Heat-bath dynamics of a lattice gas with excluded distances

Each site of an infinite chain is empty (0) or holds a particle (1). There may be no pair of particles at distance 2. A configuration's weight has a factor 2 for each particle and 1/2 for each pair of particles at distance 1. At rate 1 each site is redrawn given all the others. Bound the generator's gap Δ in equilibrium.

All bounds are rounded outwards (lower ones down, upper ones up). The percentage width comes from the printed bounds, as does the percentage after “at least”, which is rounded down.

Minus the generator is H = Σhᵢ, with projectors hᵢ = 1 − (conditional average over site i). In each context, with a dot for that site, the odds of 0:1 are
1:2 in 00·00
1:1 in 00·10 01·00
Elsewhere its value is forced.
The moves connect all fillings of 3 or more sites, so only constants are invariant.

Path coupling gives Δ ≥ κ if a one-site difference between two copies always heals faster, by κ, than it spreads. It spreads to a neighbour at the difference of that neighbour's two flip rates. The worst contexts, one for each net rate:
context | healing rate | spreading rates at offsets −2,−1,1,2 | net
0000·0011 | 1 | 2/3, 1/6, 0, 0 | 1/6
0000·0001 | 1 | 2/3, 1/6, 1/6, 0 | 0
0001·0010 | 1 | 1/2, 1/6, 0, 1/2 | −1/6
0000·0010 | 1 | 2/3, 1/6, 0, 1/2 | −1/3
0000·0000 | 1 | 2/3, 1/6, 1/6, 2/3 | −2/3
So it fails.

H² is H plus anticommutators, and only nearby ones can be negative. They obey {hᵢ,hⱼ} ≥ −c(hᵢ + hⱼ), with c the largest canonical correlation below 1 between the two sites, given the rest. The leading cases at each distance, one for each nonzero value:
context | joint weights | c²
00··00 | [[1,2], [2,2]] | 2²/(3·4·3·4) = 1/36
00·0·00 | [[1,2], [2,0]] | 4²/(3·2·3·2) = 4/9
00·0·10 | [[1,1], [2,0]] | 2²/(2·2·3·1) = 1/3
00·1·00 | [[1,1], [1,0]] | 1²/(2·1·2·1) = 1/4
So c ≤ 1/6 and 2/3 at distances 1 and 2: H² ≥ (1 − 2Σc)H has coefficient −2/3 and fails.

The transfer matrix on 00, 01, 10, 11 is [[1,2,0,0], [0,0,1,1], [1,0,0,0], [0,0,1,0]]. From x⁴ − x³ − 2x − 2 = 0 its top eigenvalue is 1.874, with left vector (1, 1.067, 0.8737, 0.5697) and right (1, 0.4369, 0.5337, 0.2848). Unrounded, these give P(000) = 0.255, P(001) = 0.223, P(010) = 0.145, P(011) = 0.077, P(100) = 0.223, P(110) = 0.077.

Upper bounds. A test function Σₓe^(ikx)uₓ gives Δ ≤ f/S, its Dirichlet form over its variance, per site. Below, [w] is 1 where the string w occurs and 0 elsewhere. For u = [0] at k = π/2, f sums probability × rate × |change|² over one direction of each move that contributes: (1→0)1 0.0775 × 1/2 × 1; 0(1→0)0 0.145 × 1/3 × 1; 1(1→0) 0.0775 × 1/2 × 1. S is the Fourier sum of the covariances at all distances, and both come from unrounded values. The best few distinct bounds from each length of string, with k the best multiple of π/2 or π/3 for each u:
u | mean | covariance at distance 0, 1, … | k | S | f | Δ ≤
[0] | 0.700 | 0.210, −0.0126, −0.0900 | π/2 | 0.5160 | 0.1258 | 0.244
[00] | 0.477 | 0.249, 0.0269, −0.0919 | π/2 | 0.5826 | 0.1742 | 0.300
[01] | 0.223 | 0.173, −0.0495, −0.0495 | π/2 | 0.3440 | 0.1258 | 0.366
[001] | 0.223 | 0.173, −0.0495, −0.0495 | π/2 | 0.3440 | 0.1258 | 0.366
[010] | 0.145 | 0.124, −0.0211, −0.0211 | 2π/3 | 0.2085 | 0.1258 | 0.604
[0010] | 0.145 | 0.124, −0.0211, −0.0211, 0.0231 | 2π/3 | 0.2085 | 0.1258 | 0.604
Optimizing u on 3, 4, 5, 7, 9 sites (2, 3, 6, 15, 40 parameters, 0.08 s) gives Δ ≤ 0.235, 0.235, 0.2167, 0.21641, 0.21639 at k = 25π/48.

Lower bounds. Let εₘ be the least nonzero level of m consecutive terms with the worst fixed boundary. Terms more than 2 apart commute, so their products are ≥ 0, and ‖h‖ ≤ 1. Squaring the block and adding its translates, as Knabe did, then gives Δ ≥ (mεₘ − 2²)/(m − 2), which no length below makes positive. A semidefinite program also finds a γ for which H² − γH splits into positive m-term pieces and positive distant products, so Δ ≥ γ.
m | largest matrix | εₘ ≥ | that boundary | unknowns in the program | γ | seconds
3 | 6 | 0.4097 | 00…00 | 12 | fails (≈ −0.16) | 0.02
4 | 9 | 0.3578 | 00…00 | 43 | fails (≈ −0.15) | 0.03
5 | 15 | 0.3153 | 01…10 | 130 | 0.164 | 0.1
6 | 25 | 0.3089 | 00…10 | 371 | 0.171 | 0.1
7 | 40 | 0.3021 | 00…10 | 1020 | 0.2118 | 0.5
8 | 64 | 0.2813 | 00…00 | 2754 | 0.2149 | 5
9 | 104 | 0.2749 | 01…10 | 7344 | 0.21548 | 60

So 0.21548 ≤ Δ ≤ 0.21639, a width of 0.42% of the upper bound. The level ε₉ exceeds Δ by at least 27%.